Bounds on the width of the lowest band of a planar rotor in the potential cos φ − cos 3φ − 4 cos 4φ

A planar rotor has H = (n − g)² + V in units of its rotational constant, with V = cos φ − cos 3φ − 4 cos 4φ and n = −i d/dφ on functions of period 2π. A flux of g quanta threads its ring. Bound the width of the lowest band, Δ, which is the ground energy at g = ½ minus that at g = 0.

Bounds, including derived ones, are rounded outwards (lower ones down, upper ones up). The relative width of Δ's interval comes from the printed numbers.

Gauging g away makes ψ periodic at g = 0 and antiperiodic at g = ½. Let E₀ be the lowest periodic level, and E₊ and E₋ the lowest even and odd antiperiodic ones, so that Δ = min(E₊, E₋) − E₀. In z = cos φ, V = −32z⁴ − 4z³ + 32z² + 4z − 4. Each of these states has the sign of a known function G, so μₜ = ∫zᵗ Gψ dφ are moments of a positive measure (Handy and Bessis). Write (H − E)Gh = GR, with primes for d/dz. Then ∫GRψ = 0 for h = zᵗ is their recursion, and their Hankel minors are nonnegative.
For E₀, with G = 1 and μ₀ = 1:
  R = (z² − 1)h″ + zh′ + (−32z⁴ − 4z³ + 32z² + 4z − 4 − E)h
  −32μₜ₊₄ − 4μₜ₊₃ + 32μₜ₊₂ + 4μₜ₊₁ + [(t + 2)(t − 2) − E]μₜ − t(t − 1)μₜ₋₂ = 0
  μ₄ = (−4 − E + 4μ₁ + 32μ₂ − 4μ₃)/32
  μ₅ = (4 + E − 28μ₁ − 8Eμ₁ + 260μ₃)/256
  μ₆ = (−388 − 65E + 284μ₁ + 8Eμ₁ + 2048μ₂ − 64Eμ₂ − 260μ₃)/2048
  μ₂μ₄ − μ₃² = (−4μ₂ − Eμ₂ + 4μ₁μ₂ + 32μ₂² − 4μ₂μ₃ − 32μ₃²)/32 ≥ 0
For E₊, with G = cos(φ/2) and μ₀ = 1:
  R = (z² − 1)h″ + (2z − 1)h′ + (−32z⁴ − 4z³ + 32z² + 4z − 3.75 − E)h
  −32μₜ₊₄ − 4μₜ₊₃ + 32μₜ₊₂ + 4μₜ₊₁ + [0.25(2t + 5)(2t − 3) − E]μₜ − tμₜ₋₁ − t(t − 1)μₜ₋₂ = 0
  μ₄ = (−15 − 4E + 16μ₁ + 128μ₂ − 16μ₃)/128
  μ₅ = (−17 + 4E − 72μ₁ − 32Eμ₁ + 1040μ₃)/1024
  μ₆ = (−1455 − 260E + 584μ₁ + 32Eμ₁ + 8768μ₂ − 256Eμ₂ − 1040μ₃)/8192
  μ₂μ₄ − μ₃² = (−15μ₂ − 4Eμ₂ + 16μ₁μ₂ + 128μ₂² − 16μ₂μ₃ − 128μ₃²)/128 ≥ 0
For E₋, with G = sin(φ/2) and μ₀ = 1:
  R = (z² − 1)h″ + (2z + 1)h′ + (−32z⁴ − 4z³ + 32z² + 4z − 3.75 − E)h
  −32μₜ₊₄ − 4μₜ₊₃ + 32μₜ₊₂ + 4μₜ₊₁ + [0.25(2t + 5)(2t − 3) − E]μₜ + tμₜ₋₁ − t(t − 1)μₜ₋₂ = 0
  μ₄ = (−15 − 4E + 16μ₁ + 128μ₂ − 16μ₃)/128
  μ₅ = (47 + 4E − 72μ₁ − 32Eμ₁ + 1040μ₃)/1024
  μ₆ = (−1519 − 260E + 1608μ₁ + 32Eμ₁ + 8768μ₂ − 256Eμ₂ − 1040μ₃)/8192
  μ₂μ₄ − μ₃² = (−15μ₂ − 4Eμ₂ + 16μ₁μ₂ + 128μ₂² − 16μ₂μ₃ − 128μ₃²)/128 ≥ 0

An h with R > 0 contradicts this, and so excludes E. For G = 1 and E = −0.84,
  h = z⁸ + 0.2z⁷ − 2z⁶ − z⁵ + 3z⁴ + 0.95z³ − 2z² − 0.64z + 1.21
  h′ = 8z⁷ + 1.4z⁶ − 12z⁵ − 5z⁴ + 12z³ + 2.85z² − 4z − 0.64
  h″ = 56z⁶ + 8.4z⁵ − 60z⁴ − 20z³ + 36z² + 5.7z − 4
  R = −32z¹² − 10.4z¹¹ + 95.2z¹⁰ + 50.4z⁹ − 94.36z⁸ − 73.232z⁷ + 30.52z⁶ + 40.64z⁵ + 2.16z⁴ − 7.772z³ − 1.52z² + 0.5224z + 0.1764
R is positive for −1 < z < 1, with minimum 0.0093 at z ≈ −0.772. As h > 0 too, the local energy E + R/h exceeds E, and E₀ > −0.84 (Barta).
For G = 1 and E = −0.6,
  h = −z⁸ + 2z⁶ + 1.2z⁵ − 3.4z⁴ − 1.2z³ + 2.43z² + 1.04z − 1.5
  h′ = −8z⁷ + 12z⁵ + 6z⁴ − 13.6z³ − 3.6z² + 4.86z + 1.04
  h″ = −56z⁶ + 60z⁴ + 24z³ − 40.8z² − 7.2z + 4.86
  R = 32z¹² + 4z¹¹ − 96z¹⁰ − 50.4z⁹ + 107.4z⁸ + 98.4z⁷ − 55.76z⁶ − 69.08z⁵ + 13.96z⁴ + 18.28z³ − 1.582z² − 1.296z + 0.24
R is positive for −1 < z < 1, with minimum 0.028 at z ≈ −0.493. Here h < 0, so the local energy E + R/h is below E, and E₀ < −0.6.
For G = sin(φ/2) and E = −0.71,
  h = z⁸ − 2.14z⁶ − 0.44z⁵ + 3.3z⁴ + 0.22z³ − 2.435z² − 0.33z + 1.487
  h′ = 8z⁷ − 12.84z⁵ − 2.2z⁴ + 13.2z³ + 0.66z² − 4.87z − 0.33
  h″ = 56z⁶ − 64.2z⁴ − 8.8z³ + 39.6z² + 1.32z − 4.87
  R = −32z¹² − 4z¹¹ + 100.48z¹⁰ + 26.64z⁹ − 103.36z⁸ − 34.88z⁷ + 41.5056z⁶ + 15.8376z⁵ − 5.336z⁴ − 2.2768z³ + 0.1164z² + 0.1012z + 0.01952
R is positive for −1 < z < 1, with minimum 0.0027 at z ≈ −0.863. Also h > 0, so E₋ > −0.71.
For G = sin(φ/2) and E = −0.67,
  h = −z⁸ + 0.1z⁷ + 2.3z⁶ + 0.5z⁵ − 3.46z⁴ − 0.24z³ + 2.59z² + 0.4z − 1.553
  h′ = −8z⁷ + 0.7z⁶ + 13.8z⁵ + 2.5z⁴ − 13.84z³ − 0.72z² + 5.18z + 0.4
  h″ = −56z⁶ + 4.2z⁵ + 69z⁴ + 10z³ − 41.52z² − 1.44z + 5.18
  R = 32z¹² + 0.8z¹¹ − 106z¹⁰ − 26z⁹ + 113.8z⁸ + 44.012z⁷ − 44.424z⁶ − 21.62z⁵ + 4.9728z⁴ + 3.3912z³ + 0.2668z² − 0.024z + 0.00324
R is positive for −1 < z < 1, with minimum 7.3×10⁻⁴ at z ≈ −0.629. Here h < 0, so the local energy E + R/h is below E, and E₋ < −0.67.
Together these prove only E₋ − E₀ < 0.17. The table has the best bounds found as more moments are used, each with an exactly checked h. Diagonalization guides the search for E.

moments up to | E₀ | E₊ | E₋ | Δ | seconds
z⁴ | [−4.13, 5.46] | [−3.89, 5.72] | [−3.88, 5.68] | ≤ 9.81 | 0.1
z⁶ | [−4.09, 3.06] | [−3.76, 4.43] | [−3.84, 3.06] | ≤ 7.15 | 0.1
z⁸ | [−1.27, 0.43] | [−0.89, 0.81] | [−1.06, 0.32] | ≤ 1.59 | 0.1
z¹⁰ | [−1.12, −0.35] | [−0.61, 0.57] | [−1.04, −0.31] | ≤ 0.81 | 0.1
z¹² | [−0.81, −0.64] | [−0.12, −0.019] | [−0.705, −0.674] | ≤ 0.136 | 0.2
z¹⁶ | [−0.7384, −0.7343] | [−0.0651, −0.0631] | [−0.69239, −0.69179] | [0.04191, 0.04661] | 0.3
z²⁰ | [−0.736381, −0.736333] | [−0.064007, −0.063987] | [−0.6921347, −0.6921277] | [0.0441983, 0.0442533] | 0.4
z²⁴ | [−0.73635706, −0.73635673] | [−0.06399650, −0.06399638] | [−0.692131526, −0.692131477] | [0.044225204, 0.044225583] | 0.6

The last interval for Δ has a width of 8.6×10⁻⁶ times its midpoint. At g = ½ the ground state is odd about φ = 0 in this gauge, and the first excitation energy lies in [0.628134977, 0.628135146].

The same method gives Δ as the moment of inertia is scaled, with V and the unit of energy kept.

factor | Δ
0.5 | [0.19461, 0.19474]
1 | [0.044225204, 0.044225583]
2 | [0.0056817, 0.0056873]
3 | [0.00103756, 0.00103787]